Choosing operators to bound an ionization energy: 6 electrons in 5 orbitals of cyclopropylamine with its N–C2 bond stretched to 3.60 Å

Cyclopropylamine (C₃H₇N, SMILES NC1CC1, with its heavy atoms numbered from the left), with its N–C2 bond stretched from 1.43 to 3.60 Å. Bond lengths in Å: C3–C4 1.50. We keep 6 electrons in 5 localized RHF/cc-pVDZ orbitals, and freeze the other 26. Filled in the mean field: 1 = σ(C3–C4), 2 = sp(N), 3 = σ(N–C2). Empty: 4 = σ*(N–C2), 5 = σ*(C3–C4).

Let a_p and b_p remove an up and a down electron from orbital p, and E_pq = a_p†a_q + b_p†b_q. Then H = Σ h_pq E_pq + ½ Σ (pq|rs) (E_pq E_rs − δ_qr E_ps) is defined by these rounded integrals, with h_pq = h_qp and (pq|rs) = (qp|rs) = (rs|pq). Any others are set to zero. That can drop small repulsion integrals, apart from their mean field, which we add to h. With that and the rounding, this H is only a model of the active space. Energies are in millihartree.
h11 = −1970, h22 = −2296, h33 = −1761, h44 = −1657, h55 = −1104, h13 = 26, h14 = −20, h23 = −38, h24 = −33, h34 = −257, h45 = −1
(11|11) = 651, (11|22) = 118, (11|33) = 195, (11|44) = 245, (11|55) = 599, (22|22) = 762, (22|33) = 400, (22|44) = 354, (22|55) = 116, (33|33) = 371, (33|44) = 375, (33|55) = 192, (44|44) = 426, (44|55) = 240, (55|55) = 603
(13|13) = 5, (14|14) = 12, (15|15) = 145, (23|23) = 39, (24|24) = 33, (34|34) = 194, (45|45) = 4
(11|13) = −14, (11|14) = −51, (11|23) = 4, (11|24) = 5, (11|34) = −80, (22|13) = 21, (22|14) = 26, (22|23) = −4, (22|24) = 2, (22|34) = 204, (33|14) = 24, (33|23) = 9, (33|24) = 10, (33|34) = 45, (44|13) = −11, (44|14) = 26, (44|23) = 8, (44|24) = 9, (44|34) = −27, (55|13) = −12, (55|14) = −46, (55|23) = 5, (55|24) = 5, (55|34) = −79
(12|23) = 4, (12|24) = 3, (13|34) = 25, (14|34) = 2, (15|35) = 2, (15|45) = −21, (23|24) = 35, (23|34) = −2

Let E₁ be the lowest energy of this finite-basis H for 6 electrons with total spin 0 (sector 1), and E₂ that for 5 electrons with total spin 1/2 (sector 2), in the same orbitals. To bound E₂ − E₁ we need both energies from both sides. ⟨H⟩ is linear in the moments γ_pq = ⟨E_pq⟩ and Γ(pq|rs) = ⟨E_pq E_rs⟩ − δ_qr γ_ps, the spin-free one- and two-electron reduced density matrices (RDMs). As H is real, we can take the state to be real, with γ_pq = γ_qp and Γ(pq|rs) = Γ(rs|pq) = Γ(qp|sr). Minimizing ⟨H⟩ over all values of the moments that meet a chosen set of necessary conditions is a semidefinite program, and gives a lower bound (the variational 2-RDM method, or bootstrap).

Our operators are the excitations E_pq, the triplet excitations M_pq = √6 b_p†a_q, the singlet pairs S_pq = b_q a_p + b_p a_q, the triplet pairs T_pq = √6 a_q a_p, the hole pairs S† and T†, and c_p = √2 a_p and c†. The square roots only clear fractions. Averaging a state over all directions of its spin leaves γ and Γ unchanged, so we always do so, for trial states too. Then γ and Γ determine the averages of our operators' products. Normal ordering gives
⟨E_pq†E_rs⟩ = δ_pr γ_qs + Γ(qp|rs)
⟨M_pq†M_rs⟩ = 3δ_pr γ_qs − Γ(qp|rs) − 2Γ(qs|rp)
⟨S_pq†S_rs⟩ = Γ(pr|qs) + Γ(ps|qr)
⟨T_pq†T_rs⟩ = Γ(pr|qs) − Γ(ps|qr)
For holes, add 2δ_pq w_rs + 2δ_rs w_pq − δ_ps w_rq − δ_rq w_ps to each Γ(pq|rs), where w = δ − γ.

The N-representability conditions that we impose are:
- Sum rules, two for the number of electrons and one for the total spin: in sector 1, Σ γ_pp = 6, Σ_r Γ(pq|rr) = 5γ_pq and Σ_r Γ(pr|rq) = −γ_pq, and in sector 2, Σ γ_pp = 5, Σ_r Γ(pq|rr) = 4γ_pq and Σ Γ(pq|qp) = −4.
- Box bounds: 0 ≤ γ_pp ≤ 2, 0 ≤ Γ(pp|qq) ≤ 4, and any other γ is within ±1 and Γ within ±2.
- ⟨A†A⟩ ≥ 0 for each single operator A above.
- The square O†O has ⟨O†O⟩ ≥ 0 for every real combination O of the operators in a chosen basis, so that their moment matrix ⟨A†B⟩ is positive semidefinite. It has a block for each type of operator, and the constant 1 counts as type E. Complete blocks give the P (S, T), Q (S†, T†) and G (E, M) conditions.

This H is small enough to diagonalize, so we do that first. To make a trial state for each sector, we take the main kets of its exact lowest state, and optimize and round their amplitudes. Each trial state, which we don't normalize, gives an upper bound. In its kets, pq creates the singlet pair a_p†b_q† + a_q†b_p†, pp creates a_p†b_p†, and a lone p creates a_p†.
ψ₁ = 100|11 22 33⟩ − 55|11 22 44⟩ − 10|11 22 34⟩ − 9|22 33 55⟩ + 5|22 44 55⟩ − 3|14 22 33⟩ − 2|11 23 44⟩ + 2|11 24 33⟩ − 2|11 33 44⟩ + 2|13 22 44⟩ + |22 34 55⟩
Its energy is U₁ ≈ −7625.982, and its correlation energy, counted from its first ket, is 120. The orbitals hold 1.98, 2.00, 1.53, 0.48 and 0.02 electrons, each rounded separately.

ψ₂ = 200|11 22 3⟩ + 74|11 22 4⟩ − 30|11 33 2⟩ + 25|22 33 1⟩ − 18|13 22 4⟩ − 17|22 55 3⟩ − 10|11 34 2⟩ + 6|11 33 4⟩ − 6|22 34 1⟩ − 6|22 44 1⟩ − 6|22 55 4⟩ − 5|11 44 3⟩ + 3|11 23 4⟩ − 3|22 44 3⟩ − 2|14 33 2⟩ + 2|33 55 2⟩ + |34 55 2⟩
Its energy is U₂ ≈ −7306.543, and its correlation energy, counted from the determinant of its most occupied natural orbitals, is 13.5. The orbitals hold 1.96, 1.97, 0.92, 0.13 and 0.01 electrons, each rounded separately. We also solve each sector with complete blocks beforehand, and use those bounds and the exact energies to decide when to stop.

Each sector's gap is its U minus its lower bound, a gain is a rise of that bound, and the window on E₂ − E₁ is the sum of the two gaps. We use one basis for both sectors. We start with the operators that come nearest to annihilating ψ₁:
Block E: E12, E13, E14, E15, E21, E23, E24, E25, E35, E45, E55
Block M: all but M31, M32, M34, M41, M42, M43, M51, M52, M53 and M54
Block S: S15, S25, S34, S35, S45, S55
Block S†: all but S33†, S35†, S44†, S45† and S55†
Block T: T15, T25, T34, T35, T45
Block T†: all but T35† and T45†
Block c: c5
Block c†: c1†, c2†
The bounds are then −8960 and −8855.

At each step we look for single operators or groups of up to three that would rule out either sector's minimizer, and shortlist them by cheap estimates that use the trial states. We try each candidate by solving both sectors again, and keep the one that narrows the window most per operator. Those that we show or work through are picked afterwards: the winner, the best for each sector alone, and a sample that favours the better ones. We give each with the lowest eigenvalue that its block would have at each sector's minimizer. It can gain only where that is negative. Choices are made before rounding, and ties or very near ties are broken arbitrarily. Gains, losses and computed bounds follow from the rounded gaps, so a very small gain or loss shows as zero. Moments, matrix entries, weights and other diagnostics are each rounded from unrounded values, so they can disagree in the last digits, or show as zero when small. Numbers are computed in floating point unless they are called proved. Proved bounds are rounded outwards, and their differences come from the printed numbers. By the minimizer we mean the optimal moments, taken near their analytic centre if they aren't unique.

The dual solution is a certificate: it writes ⟨H⟩ as the bound plus nonnegative terms, such as weighted squares. A term's slack is its value in ψ, so the slacks add up to the gap and show where the bound, or ψ, falls short. In a tight certificate, an operator's square can therefore have a large weight only if the operator nearly annihilates ψ. A certificate's split into squares isn't unique, so squares that we quote in different places can come from different splits.

Step 1. The gaps are 1334 and 1548. We try 25 candidates, and show 8.
Sector 2. Terms with most slack, taking at most one from each block: 194(2 + Γ(34|34)) has 387; 145(2 + Γ(15|15)) has 266.
The minimizer in sector 2 has Γ(23|23) = −2 (0.02 in ψ₂; coefficient 39 in ⟨H⟩, counting every term with this moment), γ22 = 1.20, γ33 = 1, Γ(22|33) = 0.86 and Γ(23|32) = −0.22. For O = M23 − M32,
⟨O†O⟩ = [3γ33 − 2Γ(22|33) − Γ(23|32)] + [3γ22 − 2Γ(22|33) − Γ(23|32)] + 6Γ(23|23) = 1.50 + 2.10 − 12.00 = −8.40, against 3.4 in ψ₂.
add | eigenvalue in sector 1 | in sector 2 | gain in sector 1 | in sector 2
E32 | −2.2 | −1.4 | 130 | 59
M31 | −7.9 | −6.7 | 98 | 66
M32 | −7.9 | −6.1 | 166 | 143
M34 | −13 | −13 | 484 | 480
M42 | −5.5 | −5.3 | 69 | 80
M51 | −7.8 | −7.8 | 350 | 248
S33† | −9.4 | −10 | 570 | 530
S55† | −5.2 | −5.7 | 363 | 353
We keep S33†, which puts a singlet pair into σ(N–C2). The new certificate in sector 1 has S33† in the square of S33† + 0.89 S34† − 0.32 S13† + 0.31 S14† + …, with weight 40, and its cross terms with S33† supply −144 of the coefficient −514 of γ34 in ⟨H⟩.

Step 2. The gaps are 764 and 1018. We try 24 candidates, and show 6.
Sector 2. Slack in each block or other part of the certificate, leaving out any that rounds to zero: box bounds 924, single operators 20, M 15, S 3, S† 42, T† 14.
The minimizer in sector 2 has Γ(34|44) = 1.43 (0.00 in ψ₂; coefficient −54 in ⟨H⟩), γ34 = −0.81 (0.33 in ψ₂; coefficient −514 in ⟨H⟩), γ44 = 0.84 (0.13 in ψ₂), γ33 = 0.77, Γ(33|44) = 0.77, Γ(34|43) = −0.77 and Γ(44|44) = 0. For O = S34† − S44†,
⟨O†O⟩ = [2 − γ33 − γ44 + Γ(33|44) + Γ(34|43)] + [4 − 4γ44 + 2Γ(44|44)] − 2[2Γ(34|44) − 2γ34] = 0.39 + 0.64 − 8.96 = −7.93, against 5.7 in ψ₂.
add | eigenvalue 1 | eigenvalue 2 | gain 1 | gain 2
1 | −1.3 | −0.27 | 6 | 4
E51 | −2.6 | −2.5 | 347 | 269
E51, E54 | −3.5 | −3.8 | 360 | 293
M42 | −5.5 | −5.1 | 69 | 77
S11 | −2.5 | −2.7 | 270 | 245
S44† | −6.9 | −8.7 | 384 | 403
We keep S44†, which puts a singlet pair into σ*(N–C2).

Step 3. The gaps are 380 and 615. We try 23 candidates, and show 9.
Sector 1. Terms with most slack: 145(2 + Γ(15|15)) has 264; 42(2 − Γ(15|45)) has 84.
The minimizer in sector 2 has Γ(14|23) = −0.19 (0.02 in ψ₂; coefficient 0 in ⟨H⟩) and Γ(23|44) = 0.11 (0.03 in ψ₂; coefficient 16 in ⟨H⟩). For A = T34, B = T24, C = T12 and D = T14,
⟨A†A⟩ = Γ(33|44) − Γ(34|43) = 0.010
⟨A†B⟩ = Γ(23|44) − Γ(24|43) = 0.163, ⟨B†B⟩ = Γ(22|44) − Γ(24|42) = 1.13
⟨A†C⟩ = Γ(13|24) − Γ(14|23) = 0.28, ⟨B†C⟩ = Γ(12|24) − Γ(14|22) = −0.26, ⟨C†C⟩ = Γ(11|22) − Γ(12|21) = 5.48
⟨A†D⟩ = Γ(13|44) − Γ(14|43) = −0.12, ⟨B†D⟩ = Γ(12|44) − Γ(14|42) = 0.00, ⟨C†D⟩ = Γ(11|24) − Γ(12|41) = 0.49, ⟨D†D⟩ = Γ(11|44) − Γ(14|41) = 1.34
So O = A − 0.2B − 0.1C + 0.1D has ⟨O†O⟩ = −0.042, against 0.069 in ψ₂.
add | eigenvalue 1 | eigenvalue 2 | gain 1 | gain 2
E51 | −2.6 | −2.6 | 342 | 288
E54 | −2.8 | −2.6 | 93 | 83
M34 | −2.4 | −1.5 | 2 | 48
M43 | −0.00078 | −1.6 | 0 | 31
M54 | −8.8 | −7.8 | 93 | 83
S11 | −2.5 | −2.6 | 264 | 252
S13, S14, S44 | −6.6 | −6.9 | 102 | 153
S55† | −6.0 | −6.2 | 368 | 352
T12, T14, T24 | −2.4 | −0.047 | 2 | 1
We keep S55†, which puts a singlet pair into σ*(C3–C4). To see why S11† and S55† go together, note that S11†|22 33 55⟩ = S55†|11 22 33⟩. These kets have amplitudes −9 and 100 in ψ₁, so they cancel in S11† + 0.09 S55†. Its square averages to 0.00012 in ψ₁, against 0.032 for S11† alone. The new certificate in sector 1 has S55† in the square of S11† − 0.29 S14† + 0.14 S55† − 0.08 S34† + …, with weight 258, and its cross terms with S55† supply all of the coefficient 145 of Γ(15|15) in ⟨H⟩.

Step 4. The gaps are 12.14 and 262.8. We try 30 candidates, and show 9.
The minimizer in sector 2 has Γ(34|44) = 0.62 (0.00 in ψ₂; coefficient −54 in ⟨H⟩), Γ(33|44) = 0.06, Γ(34|43) = −0.06 and Γ(44|44) = 0.16. For O = S34 − 0.9 S44,
⟨O†O⟩ = [Γ(33|44) + Γ(34|43)] + 1.62Γ(44|44) − 3.6Γ(34|44) = 0.00 + 0.26 − 2.23 = −1.97, against 0.02 in ψ₂.
add | eigenvalue 1 | eigenvalue 2 | gain 1 | gain 2
1 | −0.59 | −0.034 | 3.19 | 0.7
E33, E34, E44 | −1.6 | −0.53 | 3.40 | 17.1
E34, E43 | −0.89 | −0.68 | 2.41 | 85.6
E43 | −0.00028 | −0.10 | 0.01 | 3.0
M34 | −2.4 | −1.5 | 1.99 | 47.3
S11 | −0.064 | −0.18 | 3.30 | 14.3
S44 | −1.7 | −1.1 | 2.60 | 59.9
S35† | −0.78 | −0.067 | 2.39 | 6.8
T35† | −2.4 | −0.20 | 2.29 | 7.4
We keep S44, which takes a singlet pair from σ*(N–C2). Since S44 takes an electron from the nearly empty σ*(N–C2), it nearly annihilates ψ₂, and its square averages to only 0.0058 there. The new certificate in sector 2 has S44 in the square of S34 − 0.2 S44 + …, with weight 156.

Step 5. The gaps are 9.54 and 202.9. We try 25 candidates, and show 8.
The minimizer in sector 2 has Γ(34|34) = −1.11 (−0.01 in ψ₂; coefficient 194 in ⟨H⟩), Γ(33|34) = −0.77 (0.02 in ψ₂; coefficient 90 in ⟨H⟩), γ34 = −0.36 (0.33 in ψ₂; coefficient −514 in ⟨H⟩), γ33 = 0.88, γ44 = 0.56, Γ(33|33) = 0.69 and Γ(34|43) = −0.17. For O = E34 + 0.8 E43 + 0.6 E33,
⟨O†O⟩ = [γ44 + Γ(34|43)] + 0.64[γ33 + Γ(34|43)] + 0.36[γ33 + Γ(33|33)] + 1.6Γ(34|34) + 1.2[γ34 + Γ(33|34)] + 0.96Γ(33|34) = 0.39 + 0.45 + 0.57 − 1.78 − 1.36 − 0.74 = −2.47, against 1.5 in ψ₂.
add | eigenvalue 1 | eigenvalue 2 | gain 1 | gain 2
E22 | −0.028 | −0.34 | 1.46 | 10.1
E33, E34, E43 | −0.034 | −1.6 | 1.47 | 98.4
E34, E43 | −0.013 | −0.95 | 0.68 | 94.6
S11 | −0.065 | −0.19 | 3.08 | 9.6
S13 | −0.016 | −0.077 | 0.94 | 0.6
S35† | −0.0039 | −0.20 | 0.23 | 13.1
T13 | −0.048 | −0.00057 | 1.05 | 0.0
T45† | −0.054 | −0.036 | 1.60 | 0.5
We keep E34 and E43. The new certificate in sector 2 has E43 in the square of E34 + 0.76 E43 − 0.75 E55 − 0.34 E23 + …, with weight 73, and its cross terms with E43 supply 111 of the coefficient 194 of Γ(34|34) in ⟨H⟩.

Step 6. The gaps are 8.86 and 108.3. We try 25 candidates, and show 5.
Sector 2. Slack by part: E 44, M 4, S 3, S† 49, T† 8.
Sector 2. Terms with most slack: the square of E34 + 0.75 E43 − 0.74 E55 − 0.34 E23 + … with weight 75 has 44; the square of S33† + 0.65 S44† + 0.37 S34† + 0.34 S14† + … with weight 30 has 34.
The minimizer in sector 2 has Γ(15|15) = −0.36 (−0.16 in ψ₂; coefficient 145 in ⟨H⟩), Γ(11|11) = 1.91 and Γ(55|55) = 0. For O = S55 + 0.2 S11,
⟨O†O⟩ = 2Γ(55|55) + 0.08Γ(11|11) + 0.8Γ(15|15) = 0.000 + 0.153 − 0.288 = −0.135, against 0.052 in ψ₂.
add | eigenvalue 1 | eigenvalue 2 | gain 1 | gain 2
E11, E33, E44 | −0.037 | −0.34 | 2.78 | 27.5
E22 | −0.016 | −0.072 | 0.83 | 0.6
S11 | −0.061 | −0.13 | 2.54 | 8.8
S33 | −0.031 | −0.91 | 0.43 | 32.3
T45† | −0.035 | −0.038 | 1.06 | 0.5
We keep S33, which takes a singlet pair from σ(N–C2). The operator S33 − 2.8 S34 takes an electron from the combination of orbitals φ3 − 2.8φ4 (where φ_p is orbital p), which holds only 0.016 electrons. So its square averages to only 0.033 in ψ₂, against 0.13 for S33 alone. The new certificate in sector 2 has S33 in the square of S44 − 0.87 S34 + 0.7 S33 + …, with weight 26, and its cross terms with S33 supply 72 of the coefficient 194 of Γ(34|34) in ⟨H⟩.

Step 7. The gaps are 8.43 and 76.0. We try 30 candidates, and show 7.
The minimizer in sector 2 has Γ(22|22) = 1.02 (1.95 in ψ₂), Γ(22|55) = 0.44 (0.03 in ψ₂), γ22 = 1.51 (1.97 in ψ₂), γ11 = 1.78, γ55 = 0.22, Γ(11|11) = 1.67, Γ(11|22) = 2.87, Γ(11|55) = 0.00 and Γ(55|55) = 0. For O = E22 − E55 − 0.8 E11,
⟨O†O⟩ = [γ22 + Γ(22|22)] + [γ55 + Γ(55|55)] + 0.64[γ11 + Γ(11|11)] − 2Γ(22|55) − 1.6Γ(11|22) + 1.6Γ(11|55) = 2.53 + 0.22 + 2.21 − 0.88 − 4.59 + 0.00 = −0.51, against 0.20 in ψ₂.
add | eigenvalue 1 | eigenvalue 2 | gain 1 | gain 2
E11, E22 | −0.013 | −0.57 | 2.33 | 49.0
E11, E22, E33 | −0.014 | −0.68 | 2.40 | 51.2
E11, E33 | −0.012 | −0.39 | 0.68 | 28.8
M41 | −0.023 | −0.056 | 0.97 | 0.2
S11 | −0.058 | −0.19 | 2.73 | 10.4
S14 | −0.025 | −0.058 | 0.63 | 0.6
S35†, S45† | −0.014 | −0.074 | 1.73 | 4.4
We keep E11 and E22. Note that E11|11 22 3⟩ = E22|11 22 3⟩. So this ket of ψ₂ is annihilated by E11 − E22. Its square averages to 0.081 in ψ₂, against 3.9 for E11 alone. The new certificate in sector 2 has E22 in the square of E55 − 0.67 E34 + 0.59 E11 − 0.49 E22 − 0.19 E43 + …, with weight 188, and its cross terms with E22 supply 160 of the coefficient 408 of Γ(22|34) in ⟨H⟩.

Step 8. The gaps are 6.10 and 27.01. We try 27 candidates, and show 5.
The minimizer in sector 2 has Γ(15|15) = −0.37 (−0.16 in ψ₂; coefficient 145 in ⟨H⟩), Γ(15|45) = 0.07 (−0.01 in ψ₂; coefficient −42 in ⟨H⟩), Γ(11|11) = 1.91, Γ(11|14) = 0.18, Γ(11|44) = 0.29, Γ(14|41) = −0.13 and Γ(55|55) = 0. For O = S55 − 0.5 S14 + 0.2 S11,
⟨O†O⟩ = 2Γ(55|55) + 0.25[Γ(11|44) + Γ(14|41)] + 0.08Γ(11|11) − 2Γ(15|45) + 0.8Γ(15|15) − 0.4Γ(11|14) = 0.00 + 0.04 + 0.15 − 0.14 − 0.30 − 0.07 = −0.32, against 0.060 in ψ₂.
add | eigenvalue 1 | eigenvalue 2 | gain 1 | gain 2
E51 | −0.0059 | −0.040 | 0.56 | 4.15
M34 | −0.011 | −0.035 | 0.04 | 0.45
S11 | −0.028 | −0.14 | 1.44 | 8.41
S11, S14 | −0.036 | −0.25 | 2.09 | 11.22
T35† | −0.0052 | −0.060 | 0.01 | 0.33
We keep S11, which takes a singlet pair from σ(C3–C4). Note that S55|22 55 3⟩ = S11|11 22 3⟩. These kets have amplitudes −17 and 200 in ψ₂, so they cancel in S55 + 0.085 S11. Its square averages to 0.00008 in ψ₂, against 0.027 for S55 alone. The new certificate in sector 2 has S11 in the square of S55 − 0.16 S34 + 0.14 S11 + 0.14 S44 + …, with weight 124, and its cross terms with S11 supply 72 of the coefficient 145 of Γ(15|15) in ⟨H⟩.

Step 9. The gaps are 4.66 and 18.60. We try 25 candidates, and show 8.
Sector 2. Slack by part: E 4.4, M 2.0, S 3.4, S† 6.8, T† 2.0.
Sector 2. Terms with most slack: the square of S14† − 0.99 S11† − 0.33 S13† − 0.19 S55† + … with weight 67 has 4.9; the square of E34 − 0.95 E11 − 0.92 E55 + 0.83 E22 + … with weight 92 has 3.4; the square of T14† − 0.5 T13† + 0.22 T23† − 0.18 T34† + … with weight 33 has 1.9.
The minimizer in sector 2 has Γ(11|13) = −0.212 (−0.15 in ψ₂; coefficient −28 in ⟨H⟩), γ11 = 1.945 (1.962 in ψ₂), Γ(11|11) = 1.929, Γ(11|33) = 1.72 and Γ(13|31) = −0.83. For O = M11 − 0.2 M31,
⟨O†O⟩ = [3γ11 − 3Γ(11|11)] + 0.04[3γ11 − 2Γ(11|33) − Γ(13|31)] + 1.2Γ(11|13) = 0.048 + 0.129 − 0.254 = −0.077, against 0.020 in ψ₂.
add | eigenvalue 1 | eigenvalue 2 | gain 1 | gain 2
1 | −0.00085 | −0.0084 | 0.06 | 2.31
E31 | −0.0038 | −0.019 | 0.31 | 1.37
E41 | −0.0033 | −0.011 | 0.30 | 0.47
E42 | −0.00042 | −0.019 | 0.02 | 0.59
M31 | −0.024 | −0.093 | 1.12 | 2.67
M31, M41 | −0.038 | −0.11 | 2.58 | 3.14
M51, M54 | −0.010 | −0.18 | 0.13 | 1.90
S23 | −0.0035 | −0.10 | 0.13 | 3.11
We keep M31, which moves an electron from σ(C3–C4) to σ(N–C2) and flips its spin. Note that M11|22 33 1⟩ = M31|11 22 3⟩. These kets have amplitudes 25 and 200 in ψ₂, so they cancel in M11 − 0.12 M31. Its square averages to 0.010 in ψ₂, against 0.073 for M11 alone. The new certificate in sector 2 has M31 in the square of M11 − 0.42 M14 − 0.22 M31 + 0.21 M23 + …, with weight 36.

Step 10. The gaps are 3.54 and 15.93. We try 28 candidates, and show 6.
Sector 1. Terms with most slack: the square of S11† − 0.85 S14† − 0.21 S34† + 0.14 S22† + … with weight 92 has 1.1; the square of M11 − 0.37 M14 − 0.26 M33 − 0.24 M22 + … with weight 91 has 0.8; the square of E13 − 0.98 E23 + 0.95 E14 − 0.57 E55 + … with weight 15 has 0.41.
The minimizer in sector 1 has γ14 = −0.10 (−0.04 in ψ₁; coefficient −40 in ⟨H⟩) and γ55 = 0.020 (0.016 in ψ₁). For A = T15† and B = T45†,
⟨A†A⟩ = 6 − 3γ11 − 3γ55 + Γ(11|55) − Γ(15|51) = 0.004
⟨A†B⟩ = −3γ14 + Γ(14|55) − Γ(15|54) = 0.32, ⟨B†B⟩ = 6 − 3γ44 − 3γ55 + Γ(44|55) − Γ(45|54) = 4.51
So O = A − 0.07B has ⟨O†O⟩ = −0.019, against 0.010 in ψ₁.
add | eigenvalue 1 | eigenvalue 2 | gain 1 | gain 2
E33 | −0.0063 | −0.039 | 0.36 | 3.00
M41 | −0.029 | −0.023 | 1.46 | 0.47
M43 | −0.016 | −0.017 | 0.46 | 0.14
S13, S14, S23 | −0.026 | −0.24 | 1.52 | 8.10
S23 | −0.0068 | −0.10 | 0.32 | 4.00
T45† | −0.018 | −0.000020 | 0.67 | 0.00
We keep S23, which takes a singlet pair from sp(N) and σ(N–C2). Note that S33|11 33 2⟩ = −2 S23|11 22 3⟩. These kets have amplitudes −30 and 200 in ψ₂, so they cancel in S33 − 0.3 S23. Its square averages to 0.057 in ψ₂, against 0.13 for S33 alone. The new certificate in sector 2 has S23 in the square of S34 + 0.73 S33 + 0.46 S44 − 0.3 S23 + …, with weight 33.

Step 11. The gaps are 3.22 and 11.93. We try 25 candidates, and show 11.
Sector 2. Slack by part: E 3.2, M 1.1, S 1.8, S† 4.3, T† 1.5.
The minimizer in sector 2 has Γ(15|45) = 0.100 (−0.01 in ψ₂; coefficient −42 in ⟨H⟩), γ44 = 0.15, γ55 = 0.023, Γ(15|51) = 0.000 and Γ(45|54) = −0.01. For O = E15 − 0.6 E54,
⟨O†O⟩ = [γ55 + Γ(15|51)] + 0.36[γ44 + Γ(45|54)] − 1.2Γ(15|45) = 0.023 + 0.050 − 0.120 = −0.047, against 0.073 in ψ₂.
add | eigenvalue 1 | eigenvalue 2 | gain 1 | gain 2
1 | −0.00093 | −0.0036 | 0.08 | 0.24
E33 | −0.052 | −0.027 | 0.15 | 1.23
E51 | −0.0037 | −0.0093 | 0.00 | 0.32
E54 | −0.016 | −0.038 | 0.00 | 0.23
M41 | −0.030 | −0.011 | 1.41 | 0.27
M51 | −0.0013 | −0.021 | 0.00 | 0.33
M51, M53, M54 | −0.050 | −0.32 | 0.02 | 1.80
M51, M54 | −0.049 | −0.20 | 0.02 | 1.37
S14 | −0.016 | −0.19 | 0.66 | 3.49
S24 | −0.0083 | −0.021 | 0.04 | 0.06
T45† | −0.033 | −0.00048 | 0.50 | 0.00
We keep S14, which takes a singlet pair from σ(C3–C4) and σ*(N–C2).

Step 12. The gaps are 2.562 and 8.44. We try 26 candidates, and show 8.
Sector 2. Slack by part: E 3.1, M 0.7, S 1.2, S† 2.3, T† 1.1.
Sector 2. Terms with most slack: the square of E34 − 0.91 E55 − 0.88 E11 + 0.78 E22 + … with weight 83 has 2.6; the square of S11† − 0.75 S14† + 0.24 S13† + 0.21 S34† + … with weight 76 has 1.3.
The minimizer in sector 2 has γ55 = 0.024 (0.014 in ψ₂) and γ13 = −0.176 (−0.150 in ψ₂; coefficient 52 in ⟨H⟩). For A = T15†, B = T35† and C = T45†,
⟨A†A⟩ = 6 − 3γ11 − 3γ55 + Γ(11|55) − Γ(15|51) = 0.090
⟨A†B⟩ = −3γ13 + Γ(13|55) − Γ(15|53) = 0.528, ⟨B†B⟩ = 6 − 3γ33 − 3γ55 + Γ(33|55) − Γ(35|53) = 3.17
⟨A†C⟩ = −3γ14 + Γ(14|55) − Γ(15|54) = −0.37, ⟨B†C⟩ = −3γ34 + Γ(34|55) − Γ(35|54) = −0.77, ⟨C†C⟩ = 6 − 3γ44 − 3γ55 + Γ(44|55) − Γ(45|54) = 5.50
So O = A − 0.16B + 0.05C has ⟨O†O⟩ = −0.0087, against 0.0089 in ψ₂.
add | eigenvalue 1 | eigenvalue 2 | gain 1 | gain 2
E31, E33 | −0.0077 | −0.032 | 0.338 | 3.56
E42 | −0.00047 | −0.0040 | 0.008 | 0.06
M34, M51 | −0.041 | −0.017 | 0.067 | 0.15
M41 | −0.028 | −0.011 | 1.357 | 0.37
M43 | −0.022 | −0.014 | 0.132 | 0.15
S22 | −0.00052 | −0.0094 | 0.034 | 0.46
T13, T14, T23 | −0.011 | −0.00013 | 0.097 | 0.00
T35†, T45† | −0.022 | −0.010 | 1.288 | 0.11
We keep E31 and E33. The new certificate in sector 2 has E31 in the square of E11 + 0.87 E55 − 0.83 E34 − 0.75 E22 − 0.16 E31 + …, with weight 106, and its cross terms with E31 supply 26 of the coefficient 42 of Γ(13|22) in ⟨H⟩.

Step 13. The gaps are 2.224 and 4.88. We try 25 candidates, and show 5.
The minimizer in sector 2 has Γ(11|14) = 0.17 (0.11 in ψ₂; coefficient −102 in ⟨H⟩). For A = M11, B = M31 and C = M41,
⟨A†A⟩ = 3γ11 − 3Γ(11|11) = 0.082
⟨A†B⟩ = −3Γ(11|13) = 0.49, ⟨B†B⟩ = 3γ11 − 2Γ(11|33) − Γ(13|31) = 3.14
⟨A†C⟩ = −3Γ(11|14) = −0.52, ⟨B†C⟩ = −2Γ(11|34) − Γ(13|41) = −0.81, ⟨C†C⟩ = 3γ11 − 2Γ(11|44) − Γ(14|41) = 5.46
So O = A − 0.1B + 0.07C has ⟨O†O⟩ = −0.019, against 0.0080 in ψ₂.
add | eigenvalue 1 | eigenvalue 2 | gain 1 | gain 2
M41 | −0.024 | −0.030 | 1.296 | 1.12
M54 | −0.00054 | −0.0011 | 0.003 | 0.01
S22 | −0.00038 | −0.012 | 0.020 | 0.55
S24 | −0.00014 | −0.043 | 0.006 | 0.49
T13, T14 | −0.0087 | −0.00026 | 0.145 | 0.00
We keep M41, which moves an electron from σ(C3–C4) to σ*(N–C2) and flips its spin. The new certificate in sector 1 has M41 in the square of M11 + 0.11 M13 − 0.11 M33 − 0.03 M41 + …, with weight 138.

Step 14. The gaps are 0.928 and 3.76. We try 23 candidates, and show 8.
The minimizer in sector 2 has Γ(14|35) = 0.12 (0.00 in ψ₂; coefficient 0 in ⟨H⟩). For A = E35, B = E45 and C = E41,
⟨A†A⟩ = γ55 + Γ(35|53) = 0.007
⟨A†B⟩ = Γ(35|54) = −0.0070, ⟨B†B⟩ = γ55 + Γ(45|54) = 0.007
⟨A†C⟩ = Γ(14|35) = 0.117, ⟨B†C⟩ = γ15 + Γ(14|45) = 0.032, ⟨C†C⟩ = γ11 + Γ(14|41) = 1.82
So O = A + 0.7B − 0.1C has ⟨O†O⟩ = −0.0091, against 0.029 in ψ₂.
add | eigenvalue 1 | eigenvalue 2 | gain 1 | gain 2
1 | −0.00043 | −0.0042 | 0.069 | 0.47
E41 | −0.0020 | −0.010 | 0.290 | 0.02
E51 | −0.0053 | −0.0069 | 0.004 | 0.08
M42 | −0.0012 | −0.0061 | 0.025 | 0.00
S13 | −0.0094 | −0.044 | 0.187 | 0.27
S24 | −0.00015 | −0.051 | 0.001 | 0.58
S35† | −0.0019 | −0.0041 | 0.004 | 0.00
T13, T14, T23 | −0.0025 | −0.0075 | 0.007 | 0.00
We keep S24, which takes a singlet pair from sp(N) and σ*(N–C2). The new certificate in sector 2 has S24 in the square of S34 + 0.49 S44 + 0.36 S33 − 0.2 S24 + …, with weight 45.

Step 15. The gaps are 0.927 and 3.18. We try 27 candidates, and show 9.
The minimizer in sector 2 has Γ(15|35) = −0.020 (0.013 in ψ₂; coefficient 4 in ⟨H⟩). For A = S55, B = S14, C = S13 and D = S11,
⟨A†A⟩ = 2Γ(55|55) = 0.031
⟨A†B⟩ = 2Γ(15|45) = −0.018, ⟨B†B⟩ = Γ(11|44) + Γ(14|41) = 0.124
⟨A†C⟩ = 2Γ(15|35) = −0.041, ⟨B†C⟩ = Γ(11|34) + Γ(13|41) = 0.266, ⟨C†C⟩ = Γ(11|33) + Γ(13|31) = 0.92
⟨A†D⟩ = 2Γ(15|15) = −0.346, ⟨B†D⟩ = 2Γ(11|14) = 0.24, ⟨C†D⟩ = 2Γ(11|13) = −0.31, ⟨D†D⟩ = 2Γ(11|11) = 3.86
So O = A − 0.6B + 0.3C + 0.15D has ⟨O†O⟩ = −0.028, against 0.0072 in ψ₂.
add | eigenvalue 1 | eigenvalue 2 | gain 1 | gain 2
E41 | −0.0021 | −0.0018 | 0.297 | 0.03
E51, E53, E54 | −0.0057 | −0.013 | 0.005 | 0.31
M43 | −0.017 | −0.015 | 0.139 | 0.02
M51, M53, M54 | −0.0052 | −0.033 | 0.006 | 0.26
M53 | −0.00034 | −0.000059 | 0.001 | 0.00
S13 | −0.010 | −0.032 | 0.233 | 0.38
S22 | −0.00044 | −0.011 | 0.014 | 0.50
T13 | −0.00018 | −0.0044 | 0.000 | 0.01
T35† | −0.0031 | −0.0010 | 0.006 | 0.00
We keep S13, which takes a singlet pair from σ(C3–C4) and σ(N–C2).

Step 16. The gaps are 0.694 and 2.803. We try 26 candidates, and show 7.
The minimizer in sector 2 has Γ(23|34) = 0.104 (0.072 in ψ₂; coefficient −4 in ⟨H⟩). For A = S34, B = S23 and C = S22,
⟨A†A⟩ = Γ(33|44) + Γ(34|43) = 0.0186
⟨A†B⟩ = Γ(23|34) + Γ(24|33) = 0.1226, ⟨B†B⟩ = Γ(22|33) + Γ(23|32) = 0.905
⟨A†C⟩ = 2Γ(23|24) = −0.071, ⟨B†C⟩ = 2Γ(22|23) = 0.33, ⟨C†C⟩ = 2Γ(22|22) = 3.84
So O = A − 0.15B + 0.03C has ⟨O†O⟩ = −0.0016, against 0.0038 in ψ₂.
add | eigenvalue 1 | eigenvalue 2 | gain 1 | gain 2
E41 | −0.0050 | −0.0035 | 0.092 | 0.053
E53 | −0.0035 | −0.0023 | 0.002 | 0.004
M34, M43 | −0.056 | −0.0064 | 0.017 | 0.055
S22 | −0.00062 | −0.011 | 0.037 | 0.514
S35† | −0.0049 | −0.0016 | 0.015 | 0.001
S45† | −0.0010 | −0.00068 | 0.010 | 0.001
T24 | 0 | −0.000046 | 0.000 | 0.000
We keep S22, which takes a singlet pair from sp(N).

Step 17. The gaps are 0.657 and 2.289. We try 24 candidates, and show 6.
The minimizer in sector 1 has Γ(15|33) = −0.027 (0.000 in ψ₁; coefficient 0 in ⟨H⟩). For A = M15, B = M33 and C = M51,
⟨A†A⟩ = 3γ55 − 2Γ(11|55) − Γ(15|51) = 0.049
⟨A†B⟩ = −2Γ(13|35) − Γ(15|33) = 0.030, ⟨B†B⟩ = 3γ33 − 3Γ(33|33) = 0.053
⟨A†C⟩ = −3Γ(15|15) = 0.516, ⟨B†C⟩ = −2Γ(13|35) − Γ(15|33) = 0.03, ⟨C†C⟩ = 3γ11 − 2Γ(11|55) − Γ(15|51) = 5.95
So O = A − 0.4B − 0.1C has ⟨O†O⟩ = −0.0078, against 0.0085 in ψ₁.
add | eigenvalue 1 | eigenvalue 2 | gain 1 | gain 2
1 | −0.00048 | −0.0017 | 0.069 | 0.157
E44 | −0.0018 | −0.0038 | 0.069 | 0.157
M34 | −0.021 | −0.00060 | 0.007 | 0.023
M34, M43 | −0.050 | −0.011 | 0.017 | 0.064
M51 | −0.013 | −0.0062 | 0.003 | 0.058
T14, T23, T24 | −0.0010 | −0.00036 | 0.005 | 0.000
We keep the constant.

With 20 operators added, the gaps are 0.588 and 2.132. We stop here, because little is left to gain in this way. Complete blocks would leave 0.420 and 1.640. This is what each of the earlier choices is now worth:
operators | loss in sector 1 if removed | in sector 2
S33† | 19.75 | 9.17
S44† | 4.32 | 5.87
S55† | 3.12 | 2.14
S44 | 0.431 | 45.8
E34, E43 | 0.036 | 28.4
S33 | 0.274 | 43.4
E11, E22 | 0.092 | 42.5
S11 | 2.231 | 10.30
M31 | 0.718 | 2.51
S23 | 0.259 | 1.12
S14 | 0.613 | 2.78
E31, E33 | 0.056 | 4.25
M41 | 1.036 | 1.06
S24 | 0.083 | 0.456
S13 | 0.265 | 0.454
S22 | 0.029 | 0.414

The sum-of-squares certificate for the conditions that we chose, rounded to rational numbers and verified in exact arithmetic, proves E₁ ≥ −7626.570. These are some of its main squares:
weight | operator | slack
300 | S11† − 0.16 S14† + 0.09 S55† + … | 0.10
168 | S34† + 0.37 S33† + 0.11 S13† + 0.1 S44† + … | 0.01
75 | E55 + 0.95 E11 + 0.36 E34 − 2.35 + … | 0.05
38 | S44 + 0.72 S34 + 0.62 S33 + 0.08 S14 + … | 0.07

The sum-of-squares certificate for the conditions that we chose, rounded to rational numbers and verified in exact arithmetic, proves E₂ ≥ −7308.676. These are some of its main squares:
weight | operator | slack
267 | S55 + 0.09 S11 − 0.04 S14 + … | 0.03
144 | E11 + 0.87 E55 − 0.71 E34 − 0.54 E22 + … | 0.61
140 | S11† − 0.2 S13† + 0.09 S55† + … | 0.10
68 | M11 − 0.21 M13 − 0.14 M31 + 0.09 M14 + … | 0.18

With the trial states, we have proved −7626.570 ≤ E₁ ≤ −7625.981 and −7308.676 ≤ E₂ ≤ −7306.543, and so 317.305 ≤ E₂ − E₁ ≤ 320.027. In particular, sector 1 is the lower. This holds for this rounded H, and is not a bound for the real molecule. Our earlier diagonalization gave E₂ − E₁ ≈ 319.613.